5-state Potts model on the bcc lattice, with J₁, J₂ and J₃

The infinite bcc lattice consists of the integer points (x, y, z) with all three coordinates even or all odd, with metric R² = x² + y² + z². Each site has one of 5 colours s, and H = Σ J δ(sᵢ, sⱼ), counting each pair once, with couplings labelled by symmetry class.

class | R² | example | pairs per site
1 | 3 | (0,0,0) to (1,1,1) | 4
2 | 4 | (0,0,0) to (2,0,0) | 3
3 | 8 | (0,0,0) to (2,2,0) | 6

Bound the ground-state energy per site, E₀, for (J₁, J₂, J₃) = (−4, −2, 3), (−5, −3, 3), (−5, 5, 1), (5, −1, 1), (10, −3, 1) and (−4, 2, 1).

With spatial averages P = ⟨δ(sᵢ, sⱼ)⟩, the energy per site is E = 4J₁P₁ + 3J₂P₂ + 6J₃P₃. An inequality that holds in every state of a small cluster can be averaged over all the cluster's symmetry images. That makes it a linear constraint on these moments in any configuration, periodic or not. Below, a, b, c, … are the values on a cluster's sites, in order, and brackets give the classes of their pairs. Each step adds a constraint that the last optimum violates, and minimizes E again. The steps were picked from a wider search, with the final certificate known.

For (−4, −2, 3), E = −16P₁ − 6P₂ + 18P₃. Term by term, E ≥ −22 at the moments (P₁, P₂, P₃) = (1, 1, 0).
On the triangle a (0,0,0), b (2,2,0), c (1,1,1) [ac, bc in class 1; ab in 3], weights 1, 1, −1 give ⟨Σ N²⟩ = 3 − 4P₁ + 2P₃ ≥ 1, or L₁ = 1 − 2P₁ + P₃ ≥ 0. Here N is the total weight of the sites of one colour, and 5 integers with a given sum have the least Σ N² when as equal as possible. It was −1 at the last optimum; now linear programming gives E ≥ −14 at (1/2, 1, 0).
On the right triangle a (0,0,0), b (2,0,0), c (0,2,0) [ab, ac in 2; bc in 3], weights −1, 1, 1 give ⟨Σ N²⟩ = 3 − 4P₂ + 2P₃ ≥ 1, or L₂ = 1 − 2P₂ + P₃ ≥ 0. It was −1; now E ≥ −11 at (1/2, 1/2, 0).
On the tetrahedron a (2,0,0), b (0,2,0), c (1,1,1), d (0,0,2) [ac, bc, cd in 1; ab, ad, bd in 3], weights 1, 1, −1, 1 give ⟨Σ N²⟩ = 4 − 6P₁ + 6P₃ ≥ 1+1, or L₃ = 1 − 3P₁ + 3P₃ ≥ 0. It was −1/2; now E ≥ −26/3 at (2/3, 2/3, 1/3).
On a (0,0,0), b (2,0,0), c (0,2,0), d (1,1,1), e (0,0,2) [ad, bd, cd, de in 1; ab, ac, ae in 2; bc, be, ce in 3], weights −1, 1, 1, −1, 1 give ⟨Σ N²⟩ = 5 − 4P₁ − 6P₂ + 6P₃ ≥ 1, or L₄ = 2 − 2P₁ − 3P₂ + 3P₃ ≥ 0. It was −1/3; now E ≥ −8 at (2/3, 5/9, 1/3).
The certificate is E + 8 = 4L₃ + 2L₄, in which no term is negative. From above, a search of periodic cells suggests colour 1 where 5x − z ≡ 0, 2, 6, 20 mod 24; colour 2 for 12, 16, 18, 22; otherwise colour 3 (12-site cell). Per cell 24 of 48, 18 of 36 and 12 of 72 pairs are alike, and the moments are (1/2, 1/2, 1/6), so E₀ = −8.
Relative to the ordering energy (a uniformly random configuration’s energy minus this one’s), −4/5 + 8 = 36/5, the gap went 194%, 83%, 42%, 9.3%, 0, and dropping one constraint reopens it to 28% (L₃) or 9.3% (L₄). The simpler choice of colour 1 where x − z ≡ 0, 2 mod 8; otherwise colour 2 (4-site cell) has moments (3/4, 2/3, 1/2), so the certificate's nonzero term is L₃ = 1/4, and it lies 4·(1/4) = 1 above the lower bound.

For (−5, −3, 3), E = −20P₁ − 9P₂ + 18P₃. With L₁ to L₄, E ≥ −37/3 at (2/3, 5/9, 1/3).
On the centred tetrahedron a (0,0,0), b (2,2,0), c (1,1,1), d (2,0,2), e (0,2,2) [ac, bc, cd, ce in 1; ab, ad, ae, bd, be, de in 3], weights 1, 1, −2, 1, 1 give ⟨Σ N²⟩ = 8 − 16P₁ + 12P₃ ≥ 1+1, or L₅ = 3 − 8P₁ + 6P₃ ≥ 0. It was −1/3; now E ≥ −12 at (3/4, 2/3, 1/2).
The certificate is E + 12 = 3L₁ + 3L₄ + L₅. Take colour 1 where x − z ≡ 0, 2 mod 8; otherwise colour 2 (4-site cell). Per cell 12 of 16, 8 of 12 and 12 of 24 pairs are alike, which matches the optimum, so E₀ = −12.
Relative to the ordering energy, −11/5 + 12 = 49/5, the gap went 3.4%, 0, and dropping one constraint reopens it to 5.1% (L₁), 7.7% (L₄) or 3.4% (L₅). For general couplings the multipliers are −6J₁ − 3J₂ − 12J₃ on L₁, −J₂ on L₄ and J₁ + J₂ + 3J₃ on L₅. Varying J₂ alone, the proof holds for −4 ≤ J₂ ≤ −2. Below −4 the structure is beaten by colour 1 everywhere, with moments (1, 1, 1). Above −2 it is beaten by colour 1 where 5x − z ≡ 0, 2, 6, 20 mod 24; colour 2 for 12, 16, 18, 22; otherwise colour 3 (12-site cell), with moments (1/2, 1/2, 1/6).

For (−5, 5, 1), E = −20P₁ + 15P₂ + 6P₃. With L₁ to L₅, E ≥ −14 at (1, 0, 1).
On (0,0,0), (2,0,0), (1,1,1) [ac, bc in 1; ab in 2], weights 1, 1, −1 give ⟨Σ N²⟩ = 3 − 4P₁ + 2P₂ ≥ 1, or L₆ = 1 − 2P₁ + P₂ ≥ 0. It was −1; now E ≥ −9 at (1/2, 0, 1/6).
On the tetrahedron a (0,0,0), b (2,0,0), c (0,2,0), d (1,1,1) [ad, bd, cd in 1; ab, ac in 2; bc in 3], weights 1, 1, 1, −1 give ⟨Σ N²⟩ = 4 − 6P₁ + 4P₂ + 2P₃ ≥ 1+1, or L₇ = 1 − 3P₁ + 2P₂ + P₃ ≥ 0. It was −1/3; now E ≥ −7 at (1/2, 0, 1/2).
On a (1,1,−1), b (0,0,0), c (2,0,0), d (0,2,0), e (1,1,1) [ab, ac, ad, be, ce, de in 1; ae, bc, bd in 2; cd in 3], weights −1, 1, 1, 1, −1 give ⟨Σ N²⟩ = 5 − 12P₁ + 6P₂ + 2P₃ ≥ 1, or L₈ = 2 − 6P₁ + 3P₂ + P₃ ≥ 0. It was −1/2; now E ≥ −20/3 at (1/3, 0, 0).
On a (0,0,0), b (2,0,0), c (0,2,0), d (2,2,0), e (1,1,1) [ae, be, ce, de in 1; ab, ac, bd, cd in 2; ad, bc in 3], weights 1, 1, 1, 1, −1 give ⟨Σ N²⟩ = 5 − 8P₁ + 8P₂ + 4P₃ ≥ 1+1+1, or L₉ = 1 − 4P₁ + 4P₂ + 2P₃ ≥ 0. It was −1/3; now E ≥ −6 at (3/8, 0, 1/4).
On the octahedron a (1,1,−1), b (0,0,0), c (2,0,0), d (0,2,0), e (2,2,0), f (1,1,1) [ab, ac, ad, ae, bf, cf, df, ef in 1; af, bc, bd, ce, de in 2; be, cd in 3], weights −1, 1, 1, 1, 1, −1 give ⟨Σ N²⟩ = 6 − 16P₁ + 10P₂ + 4P₃ ≥ 1+1, or L₁₀ = 2 − 8P₁ + 5P₂ + 2P₃ ≥ 0. It was −1/2; now E ≥ −5 at (1/4, 0, 0).
The certificate is E + 5 = (5/2)L₁₀ + (5/2)P₂ + P₃. Take colour 1 at (0,0,0); colour 2 at (0,0,2); colour 3 at (0,2,0); otherwise colour 4, with periods (1,1,1), (−1,3,−1), (−1,−1,3) (4-site cell). Per cell 4 of 16, 0 of 12 and 0 of 24 pairs are alike, which matches the optimum, so E₀ = −5.
Relative to the ordering energy, 1/5 + 5 = 26/5, the gap went 173%, 77%, 38%, 32%, 19%, 0, and dropping one constraint reopens it to 19% (L₁₀). For general couplings the multipliers are −J₁/2 on L₁₀, (5J₁ + 6J₂)/2 on P₂ and J₁ + 6J₃ on P₃. Varying J₂ alone, the proof holds for J₂ ≥ 25/6.

For (5, −1, 1), E = 20P₁ − 3P₂ + 6P₃. With L₁ to L₁₀, E ≥ −3/2 at (0, 1/2, 0).
On the tetrahedron a (0,0,0), b (2,0,0), c (0,2,0), d (0,0,2) [ab, ac, ad in 2; bc, bd, cd in 3], weights −1, 1, 1, 1 give ⟨Σ N²⟩ = 4 − 6P₂ + 6P₃ ≥ 1+1, or L₁₁ = 1 − 3P₂ + 3P₃ ≥ 0. It was −1/2; now E ≥ −1 at (0, 1/3, 0).
The certificate is E + 1 = L₁₁ + 20P₁ + 3P₃. Take colour 1 where 2x + z ≡ 0 mod 5; colour 2 for 2; colour 3 for 1; colour 4 for 3; otherwise colour 5 (5-site cell). Per cell 0 of 20, 5 of 15 and 0 of 30 pairs are alike, which matches the optimum, so E₀ = −1.
Relative to the ordering energy, 23/5 + 1 = 28/5, the gap went 8.9%, 0, and dropping one constraint reopens it to 8.9% (L₁₁). As P₂ = 1/3 − (1/3)L₁₁ + P₃, any configuration within ε of E₀ has 1/3 − (1/3)ε ≤ P₂ ≤ 1/3 + (1/3)ε.

For (10, −3, 1), E = 40P₁ − 9P₂ + 6P₃. With L₁ to L₁₁, E ≥ −4 at (0, 2/3, 1/3).
The certificate is E + 4 = 3L₂ + L₁₁ + 40P₁. Take colour 1 where z ≡ 0 mod 3; colour 2 for 2; otherwise colour 3 (3-site cell). Per cell 0 of 12, 6 of 9 and 6 of 18 pairs are alike, which matches the optimum, so E₀ = −4.
Relative to the ordering energy, 37/5 + 4 = 57/5, dropping one constraint reopens the gap to 8.8% (L₂) or 4.4% (L₁₁). For general couplings the multipliers are −3J₂ − 6J₃ on L₂, J₂ + 4J₃ on L₁₁ and 4J₁ on P₁. Varying J₃ alone, the proof holds for 3/4 ≤ J₃ ≤ 3/2. Below 3/4 the structure is beaten by colour 1 where x ≡ 0 mod 2; otherwise colour 2 (2-site cell), with moments (0, 1, 1). Above 3/2 it is beaten by colour 1 where 2x + z ≡ 0 mod 5; colour 2 for 2; colour 3 for 1; colour 4 for 3; otherwise colour 5 (5-site cell), with moments (0, 1/3, 0).

For (−4, 2, 1), E = −16P₁ + 6P₂ + 6P₃. With L₁ to L₁₁, E ≥ −57/11 at (27/44, 5/11, 7/22).
On a (−2,0,0), b (2,0,0), c (0,2,0), d (−1,1,1), e (1,1,1), f (0,0,2) [ad, be, cd, ce, df, ef in 1; de in 2; ac, af, bc, bf, cf in 3; ae, bd in a further class 4, with R² = 11; ab in a further class 6, with R² = 16], weights 1, 1, 1, −1, −1, 1 give ⟨Σ N²⟩ = 6 − 12P₁ + 2P₂ + 10P₃ − 4P₄ + 2P₆ ≥ 1+1, or 2 − 6P₁ + P₂ + 5P₃ − 2P₄ + P₆ ≥ 0. On a (0,0,0), b (2,0,0), c (0,2,0), d (1,−1,1), e (−1,1,1), f (1,1,1), g (0,0,2) [ad, ae, af, bd, bf, ce, cf, dg, eg, fg in 1; ab, ac, ag, df, ef in 2; bc, bg, cg, de in 3; be, cd in 4], weights 1, 1, 1, −1, −1, −1, 1 give ⟨Σ N²⟩ = 7 − 20P₁ + 10P₂ + 8P₃ − 4P₄ ≥ 1, or 3 − 10P₁ + 5P₂ + 4P₃ − 2P₄ ≥ 0. On a (1,1,−1), b (0,0,0), c (2,0,0), d (0,2,0), e (2,2,0), f (1,1,1), g (1,1,3) [ab, ac, ad, ae, bf, cf, df, ef in 1; af, bc, bd, ce, de, fg in 2; be, cd in 3; bg, cg, dg, eg in 4; ag in 6], weights −1, 1, 1, 1, 1, −2, 1 give ⟨Σ N²⟩ = 10 − 24P₁ + 8P₂ + 4P₃ + 8P₄ − 2P₆ ≥ 1+1, or 4 − 12P₁ + 4P₂ + 2P₃ + 4P₄ − P₆ ≥ 0. Adding these three cancels P₄ and P₆ and leaves L₁₂ = 9 − 28P₁ + 10P₂ + 11P₃ ≥ 0. It was −3/22; now E ≥ −46/9 at (11/18, 4/9, 1/3).
The certificate is E + 46/9 = (4/27)L₈ + (2/27)L₁₀ + (14/27)L₁₂. Take colour 1 where x − z ≡ 0 mod 3; colour 2 for 2; otherwise colour 3 (3-site cell). Per cell 6 of 12, 3 of 9 and 3 of 18 pairs are alike, and the moments are (1/2, 1/3, 1/6), so −46/9 ≤ E₀ ≤ −5. The gap, (4/27)·(1/6) + (14/27)·(1/6) = 1/9, comes from L₈ = 1/6 and L₁₂ = 1/6. The search did not close it.
Relative to the ordering energy, −4/5 + 5 = 21/5, the gap went 4.3%, 2.6%, and dropping one constraint widens it to 3.8% (L₈), 3.5% (L₁₀) or 4.3% (L₁₂). The simpler choice of colour 1 everywhere has moments (1, 1, 1), so the certificate's nonzero terms are L₁₀ = 1 and L₁₂ = 2, and it lies (2/27)·1 + (14/27)·2 = 10/9 above the lower bound.

The searches whose results were kept took 0.1 s, with candidate clusters and inequalities already listed.